Band bottom of a rectangular array of antidots with plane group p2mg

A particle in the infinite continuum has H = −∇²/(4π²) + V. The cell is spanned by perpendicular vectors of lengths 1 and 0.8. With centres in fractional coordinates, V = 1.5 in discs of radius 0.14 centred at (1/4, 1/2) and (3/4, 1/2); V = 3 in discs of radius 0.11 centred at (1/4, 0.9) and (3/4, 0.1); and V = 0 elsewhere. Bound its least energy E₀.

Bounds are rounded outwards (lower ones down, upper ones up), and each term in a sum's upper bound is rounded up. Percentage widths come from the printed numbers.

The discs fill f = 2×π×0.14²/0.8 ≈ 0.15394 and 2×π×0.11²/0.8 ≈ 0.095033 of the cell. So ⟨V⟩ ≈ 0.51601, its variance is σ² ≈ 0.9354, and 0 ≤ E₀ ≤ 0.517. Wave vectors are listed in the reciprocal basis, so exp(2πi G·r) is periodic for integers G = (h, j), and |G|² = h² + 1.5625j². The ground state is periodic, and every wave but the constant has kinetic energy t = |G|² ≥ 1. Temple's bound is ⟨V⟩ − σ²/(1 − ⟨V⟩) ≥ −1.42, no better than min V. Capping all those t at 1 lowers H to 1 + V minus the projector on the constant. So E is a lower bound if 1 + V − E is positive, with harmonic mean at least 1. At E = 0.173 that mean is 1/(0.15394/2.327 + 0.095033/3.827 + 0.751027/0.827) ≈ 1.0009.

The Fourier coefficients are V(G) = Σ V f F S, where F = 2J₁(x)/x at x = 2π|G| × radius, and S is the mean of exp(−2πi G·r) over the centres. Let w sum |V(G)|² over a set of equivalent G, so that by Parseval the w total σ². Among the first shells, it vanishes for (1, 0) and (3, 0). Off the constant, H ≥ t, so by the Schur complement any E below 1 with Σ w/(t − E) ≤ ⟨V⟩ − E is a lower bound. Try E = 0.334, with F and w calculated from unrounded values:

G | count | t | x | F | S | w | w/(t − 0.334) ≤
(0, 1) | 2 | 1.5625 | 1.10, 0.86 | 0.856, 0.910 | −1, 0.809 | 0.000291 | 0.0003
(1, 1) | 4 | 2.5625 | 1.41, 1.11 | 0.772, 0.855 | 0, 0.588 | 0.082038 | 0.0369
(2, 0) | 2 | 4 | 1.76, 1.38 | 0.660, 0.779 | −1, −1 | 0.28064 | 0.0766
(2, 1) | 4 | 5.5625 | 2.07, 1.63 | 0.550, 0.703 | 1, −0.809 | 0.004902 | 0.0010
(0, 2) | 2 | 6.25 | 2.20, 1.73 | 0.506, 0.670 | 1, 0.309 | 0.061843 | 0.0105
(1, 2) | 4 | 7.25 | 2.37, 1.86 | 0.445, 0.625 | 0, 0.951 | 0.11497 | 0.0167

The remaining 0.391, or 42% of σ², has t ≥ 10.25 and adds at most 0.0395. The total, 0.1815, is under ⟨V⟩ − E ≥ 0.1820, so E₀ ≥ 0.334, which beats 0.173.

Now keep all waves below t = Λ, and write [g] for a function's matrix in them. Schur's bound subtracts ([V²] − [V]²)/(Λ − E) from [V]. Capping the kinetic energy at Λ replaces [V] by [1/(Λ + V − E)]⁻¹ − Λ + E, since a positive g is at least [1/g]⁻¹. Either way, E is a lower bound if t plus that matrix has no eigenvalue below E.

waves | Λ | Ritz (upper) | Schur | capped | width/(⟨V⟩ − E₀) | time
1 | 1 | 0.52 | −0.24 | 0.17 | 299% | 3 ms
9 | 4 | 0.49 | 0.27 | 0.34 | 128% | 3 ms
23 | 10.25 | 0.409 | 0.383 | 0.385 | 21% | 4 ms
71 | 29 | 0.4007 | 0.3955 | 0.3958 | 4.2% | 10 ms
199 | 80.6 | 0.39923 | 0.39825 | 0.39826 | 0.83% | 52 ms
603 | 239 | 0.39901 | 0.39879 | 0.39879 | 0.19% | 0.6 s

So 0.39879 ≤ E₀ ≤ 0.39901. The table's percentages take ⟨V⟩ − E₀ as 0.117. From 71 waves on, the width falls about as Λ^−1.5. The Ritz state has kinetic energy 0.093, and 11% and 4.8% of its weight in the two sets of discs, which fill 15% and 9.5%.

Second-order perturbation theory has Σw/t ≈ 0.00019 + 0.03201 + 0.07016 + 0.00088 + 0.00989 + 0.01586, plus at most 0.0382. Its energy, in [0.348, 0.388], is provably too low.

At other strengths:

V scaled by | ⟨V⟩ | capped, one wave | E₀ from 199 waves
−1 | −0.516 | −2.143 | [−0.7084, −0.7061]
0.25 | 0.129 | 0.087 | [0.1203, 0.1205]
1 | 0.516 | 0.173 | [0.39826, 0.39923]
4 | 2.064 | 0.225 | [0.9172, 0.9251]